LiH₃⁵⁺ as an irregular planar cluster: a lower bound from the local energy, built term by term

An electron moves around these fixed nuclei, with positions (x, y, z) in bohr:
  1: charge 3 at (−0.06, 0, 0)
  2: charge 1 at (0.33, −0.17, 0)
  3: charge 1 at (0.45, 0.31, 0)
  4: charge 1 at (0.72, −0.09, 0)
E is the ground-state energy. In atomic units, without the constant repulsion between the nuclei, H = −∇²/2 + V, where V is the sum over the nuclei of −(charge)/(distance from the nucleus). Write Δ for ∇².
A variational calculation with many Gaussians gives E ≈ −9.877 (computed). The task is to prove a lower bound without a basis set.

Terms that are alike share a coefficient, and are written as sums:
  Σ is over all the nuclei
  Σ_A is over nucleus 1
  Σ_B is over nucleus 2
  Σ_C is over nucleus 3
  Σ_D is over nucleus 4
  Σ_L is over the pair (1, 2), 0.43 apart
  Σ_M is over the pair (2, 3), 0.49 apart
  Σ_N is over the pair (3, 4), 0.48 apart
  Σ_O is over the pair (1, 3), 0.60 apart
  Σ_U is over the triple (1, 2, 3)
Inside a sum, a, b and d are the electron's distances from the first, second and third nucleus. So |∇a| = 1 and Δa = 2/a, and c = ∇a·∇b is the cosine of the angle between the directions to the two nuclei. Also r² = x² + y² + z².

The local energy of φ = exp(−S) is
  W = Hφ/φ = V + ΔS/2 − |∇S|²/2.
For any state ψ, integration by parts gives ⟨ψ|H − W|ψ⟩ = ∫|∇ψ − ψ∇φ/φ|²/2 ≥ 0, so E ≥ inf W (Barta's inequality). Here S must be finite inside the region. It may have cusps, but no kink across a surface, which would add a delta function to W. W is concave in the coefficients of S, so optimizing them is a convex problem with one constraint for each configuration, and only a few constraints are active. Adding a multiple of f to S changes W at the rate Δf/2 − ∇S·∇f. It can raise the best bound by at most its coefficient times the sum of these rates, weighted by the active constraints' Lagrange multipliers. Limits are for ε → 0⁺. Where W diverges, the constraint is that its leading coefficient is not negative, and the rates are those of that coefficient. The rates use the printed coefficients. Multipliers and optimized values are only computed. The multipliers add up to 1, apart from those where W diverges, and negligible ones are left out. “Proved” means that W ≥ the bound was verified for all configurations by interval arithmetic on boxes, with 1/r as a coordinate far away, and with each pole bounded through its coefficient. Proved bounds are rounded down, and the gaps and their percentages come from the bounds and E as printed.

Start with S = α Σ_A(a) + β Σ_B(a) + γ Σ_C(a) + δ Σ_D(a), a product of orbitals on all the nuclei. W's poles at the nuclei must not be negative, so α ≥ 3, β ≥ 1, γ ≥ 1 and δ ≥ 1. But far away all the ∇a are parallel, so |∇S|² tends to at least 36, and the best bound is only −18. S needs each cusp only near its own nucleus.

Each new term comes from a scan of simple ones, with additive constants sized from the variational calculation. Every candidate in turn is added, with all the coefficients roughly optimized, and one is picked by how close its bound comes to the computed E, with a penalty for a long formula. The other candidates shown are sampled afterwards, favouring those that gain, but leaving out any that beat it or nearly tie. Pairs of the candidates shown are tried too, though some may be skipped. A pair is kept only if it looks clearly better than those tried that include the term picked and have no tiny coefficient. The search also tries dropping a term that it added earlier. These tries are reported only when they are adopted.

Round 1. About 460 candidates are tried for a term ηf, including these:
  f = Σ_B(ln(0.5 + a²)), Δf = Σ_B(6/(0.5 + a²) − 4a²/(0.5 + a²)²).
  f = ln(5 Σ_A(exp(−1.5a)) + Σ_B(exp(−1.5a)) + Σ_C(exp(−1.5a)) + Σ_D(exp(−1.5a))).
  f = Σ_O(a/(0.5 + b)), Δf = Σ_O(2/(a(0.5 + b)) − 2a/(b(0.5 + b)²) − 2c/(0.5 + b)² + 2a/(0.5 + b)³).
  f = Σ_B(ln(0.2 + a²)), Δf = Σ_B(6/(0.2 + a²) − 4a²/(0.2 + a²)²).
  f = Σ_U(abd/(a + b + d)³).
With all the coefficients optimized again:
  f | best η | bound
  Σ_B(ln(0.5 + a²)) | no gain (meaning under about 1% of what is left to gain)
  ln(5 Σ_A(exp(−1.5a)) + Σ_B(exp(−1.5a)) + Σ_C(exp(−1.5a)) + Σ_D(exp(−1.5a))) | −2.9 | −10.19
  Σ_O(a/(0.5 + b)) | −0.87 | −14.28
  Σ_B(ln(0.2 + a²)) | no gain
  Σ_U(abd/(a + b + d)³) | 6.3 | −12.23
Keep ln(5 Σ_A(exp(−1.5a)) + Σ_B(exp(−1.5a)) + Σ_C(exp(−1.5a)) + Σ_D(exp(−1.5a))), so that S = α Σ_A(a) + β Σ_B(a) + γ Σ_C(a) + δ Σ_D(a) + η ln(5 Σ_A(exp(−1.5a)) + Σ_B(exp(−1.5a)) + Σ_C(exp(−1.5a)) + Σ_D(exp(−1.5a))).
With η = −2.9, δ = −0.08, γ = −0.02, β = 0.14 and α = −0.39, E ≥ −10.2 is proved, which leaves a gap of 0.32 to the computed E.
At the optimum, the active constraints are:
  (1) (−0.13, 0.2, 0), 0.21 from nucleus 1: multiplier 0.43
  (2) (0.36, −0.35, 0), 0.18 from nucleus 2: multiplier 0.29
  (3) (0.27, 0.01, 0.32), 0.37 from nucleus 2: multiplier 0.28

Round 2. About 410 candidates are tried for a term ζf, including these:
  f = ln(Σ(1/(1 + a))), for which, with m for the sum, ∇m = Σ((−1/(1 + a)²)∇a), Δm = Σ(2/(1 + a)³ − 2/(a(1 + a)²)) and Δf = Δm/m − |∇m|²/m².
  f = Σ_O(1/(0.2 + ab)), Δf = Σ_O(−2a/(b(0.2 + ab)²) − 2b/(a(0.2 + ab)²) − 2c/(0.2 + ab)² + 2a²/(0.2 + ab)³ + 2b²/(0.2 + ab)³ + 4abc/(0.2 + ab)³).
  f = Σ_N((a − b)²), Δf = Σ_N(12 − 4a/b − 4b/a − 4c).
  f = Σ_L((a − b)³), Δf = Σ_L(−6a²/b + 30a + 6b²/a − 30b − 12ac + 12bc).
  f = Σ_N(ln(0.2 + ab)), Δf = Σ_N(2a/(b(0.2 + ab)) + 2b/(a(0.2 + ab)) + 2c/(0.2 + ab) − a²/(0.2 + ab)² − b²/(0.2 + ab)² − 2abc/(0.2 + ab)²).
  f = Σ_L(ln(a + b)), Δf = Σ_L(2/(a(a + b)) + 2/(b(a + b)) − 2(1 + c)/(a + b)²).
With all the coefficients optimized again:
  f | rates at (1), (2), (3) | weighted sum | best ζ | bound
  ln(Σ(1/(1 + a))) | 0.37, −0.17, 0.12 | 0.14 | 0.73 | −10.08
  Σ_O(1/(0.2 + ab)) | 3.8, 9.2, 5.7 | 5.9 | 0.0076 | −10.15
  Σ_N((a − b)²) | −1.0, −0.65, 0.90 | −0.37 | −0.024 | −10.19
  Σ_L((a − b)³) | 0.90, −0.82, 0.25 | 0.22 | no gain
  Σ_N(ln(0.2 + ab)) | −1.6, 0.17, 1.1 | −0.33 | −0.096 | −10.17
  Σ_L(ln(a + b)) | −3.6, −1.7, −2.4 | −2.7 | −0.058 | −10.04
Keep Σ_L(ln(a + b)), so that S = α Σ_A(a) + β Σ_B(a) + γ Σ_C(a) + δ Σ_D(a) + η ln(5 Σ_A(exp(−1.5a)) + Σ_B(exp(−1.5a)) + Σ_C(exp(−1.5a)) + Σ_D(exp(−1.5a))) + ζ Σ_L(ln(a + b)).
With ζ = −0.057, η = −2.9, δ = −0.084, γ = 0.008, β = 0.205 and α = −0.347, E ≥ −10.048 is proved, which leaves a gap of 0.17.
At the optimum, the active constraints are:
  (1) (0.25, −0.02, 0.37), 0.41 from nucleus 2: multiplier 0.59
  (2) (−0.15, 0.13, 0.17), 0.23 from nucleus 1: multiplier 0.17
  (3) (0.53, 0.52, 0), 0.22 from nucleus 3: multiplier 0.14
  (4) (0.33, −0.36, 0), 0.19 from nucleus 2: multiplier 0.04
  (5) (−0.03, −0.03, 0), 0.042 from nucleus 1: multiplier 0.04
  (6) (0.29, −0.17, 0), 0.040 from nucleus 2: multiplier 0.02

Round 3. About 410 candidates are tried for a term κf, including these:
  f = Σ_M(1/(a + b)), Δf = Σ_M(−2/(a(a + b)²) − 2/(b(a + b)²) + 4(1 + c)/(a + b)³).
  f = ln(Σ(a)), for which, with m for the sum, ∇m = Σ((1)∇a), Δm = Σ(2/a) and Δf = Δm/m − |∇m|²/m².
  f = Σ_C(a²/(1 + a)), Δf = Σ_C(6/(1 + a) − 6a/(1 + a)² + 2a²/(1 + a)³).
  f = Σ_N(ln(0.05 + ab)), Δf = Σ_N(2a/(b(0.05 + ab)) + 2b/(a(0.05 + ab)) + 2c/(0.05 + ab) − a²/(0.05 + ab)² − b²/(0.05 + ab)² − 2abc/(0.05 + ab)²).
  f = Σ_L(1/(a + b)), Δf = Σ_L(−2/(a(a + b)²) − 2/(b(a + b)²) + 4(1 + c)/(a + b)³).
  f = x²y²/(0.5 + r²)², Δf = 2x²/(0.5 + r²)² + 2y²/(0.5 + r²)² − 44x²y²/(0.5 + r²)³ + 24r²x²y²/(0.5 + r²)⁴.
One more from the sample is left out, because its weighted sum of rates is unreliable.
With all the coefficients optimized again:
  f | rates at (1), (2), (3), (4), (5), (6) | weighted sum | best κ | bound
  Σ_M(1/(a + b)) | 3.7, 3.1, 6.5, 5.0, −2.9, −72 | 2.3 | 0.012 | −10.026
  ln(Σ(a)) | −1.4, −2.4, −3.3, −0.94, 16, 21 | −0.67 | −0.083 | −9.995
  Σ_C(a²/(1 + a)) | 0.28, −0.084, 0.78, −0.68, 1.2, 0.73 | 0.30 | 0.17 | −10.014
  Σ_N(ln(0.05 + ab)) | −1.4, −3.9, −3.9, −1.7, 3.8, 3.1 | −1.9 | −0.012 | −10.022
  Σ_L(1/(a + b)) | 5.7, 7.9, 3.1, 6.7, −140, −140 | −3.0 | −0.014 | −10.032
  x²y²/(0.5 + r²)² | 0.13, 0.022, −1.2, −0.61, 0.0068, −0.018 | −0.11 | no gain
Keep ln(Σ(a)), so that S = α Σ_A(a) + β Σ_B(a) + γ Σ_C(a) + δ Σ_D(a) + η ln(5 Σ_A(exp(−1.5a)) + Σ_B(exp(−1.5a)) + Σ_C(exp(−1.5a)) + Σ_D(exp(−1.5a))) + ζ Σ_L(ln(a + b)) + κ ln(Σ(a)).
With κ = −0.08, ζ = −0.048, η = −2.9, δ = −0.09, γ = 0.06, β = 0.268 and α = −0.322, E ≥ −9.997 is proved, which leaves a gap of 0.12.

Round 4. About 400 candidates are tried for a term νf, including these:
  f = ln(Σ_A(exp(−3a)) + 0.1 Σ_B(exp(−3a)) + Σ_C(exp(−3a)) + Σ_D(exp(−3a))).
  f = Σ_N(ln(0.5 + (a − b)²)), Δf = Σ_N(4(a − b)/(a(0.5 + (a − b)²)) − 4(a − b)/(b(0.5 + (a − b)²)) + 4(1 − c)/(0.5 + (a − b)²) + 8(a − b)²(c − 1)/(0.5 + (a − b)²)²).
  f = Σ_M(ab/(0.1 + a + b)), Δf = Σ_M(2a/(b(0.1 + a + b)) + 2b/(a(0.1 + a + b)) + 2c/(0.1 + a + b) − 2a(2 + c)/(0.1 + a + b)² − 2b(2 + c)/(0.1 + a + b)² + 4ab(1 + c)/(0.1 + a + b)³).
  f = Σ_D(ln(0.5 + a²)), Δf = Σ_D(6/(0.5 + a²) − 4a²/(0.5 + a²)²).
  f = Σ_N((a − b)²).
With all the coefficients optimized again:
  f | best ν | bound
  ln(Σ_A(exp(−3a)) + 0.1 Σ_B(exp(−3a)) + Σ_C(exp(−3a)) + Σ_D(exp(−3a))) | 0.032 | −9.992
  Σ_N(ln(0.5 + (a − b)²)) | 0.0088 | −9.991
  Σ_M(ab/(0.1 + a + b)) | −0.18 | −9.965
  Σ_D(ln(0.5 + a²)) | 0.049 | −9.989
  Σ_N((a − b)²) | 0.016 | −9.991
Keep Σ_M(ab/(0.1 + a + b)), so that S = α Σ_A(a) + β Σ_B(a) + γ Σ_C(a) + δ Σ_D(a) + η ln(5 Σ_A(exp(−1.5a)) + Σ_B(exp(−1.5a)) + Σ_C(exp(−1.5a)) + Σ_D(exp(−1.5a))) + ζ Σ_L(ln(a + b)) + κ ln(Σ(a)) + ν Σ_M(ab/(0.1 + a + b)).
With ν = −0.18, κ = −0.13, ζ = −0.033, η = −2.98, δ = −0.14, γ = 0.117, β = 0.37 and α = −0.425, E ≥ −9.967 is proved, which leaves a gap of 0.090.

So far, S = −0.425 Σ_A(a) + 0.37 Σ_B(a) + 0.117 Σ_C(a) − 0.14 Σ_D(a) − 2.98 ln(5 Σ_A(exp(−1.5a)) + Σ_B(exp(−1.5a)) + Σ_C(exp(−1.5a)) + Σ_D(exp(−1.5a))) − 0.033 Σ_L(ln(a + b)) − 0.13 ln(Σ(a)) − 0.18 Σ_M(ab/(0.1 + a + b))
gives E ≥ −9.967. The gap is 0.91% of the binding energy, −E.

The search went further. Those steps are left out, as each gained little or was not proved, but they did lead to a better bound. The best one proved is E ≥ −9.946, which leaves a gap of 0.069, and comes from
  S = −0.353 Σ_A(a) + 0.346 Σ_B(a) + 0.139 Σ_C(a) − 0.13 Σ_D(a) − 2.96 ln(5 Σ_A(exp(−1.5a)) + Σ_B(exp(−1.5a)) + Σ_C(exp(−1.5a)) + Σ_D(exp(−1.5a))) − 0.017 Σ_L(ln(a + b)) − 0.145 ln(Σ(a)) − 0.2 Σ_M(ab/(0.1 + a + b)) − 0.1 Σ_L(a/(1 + b)) − 0.01 Σ_O((a − b)³).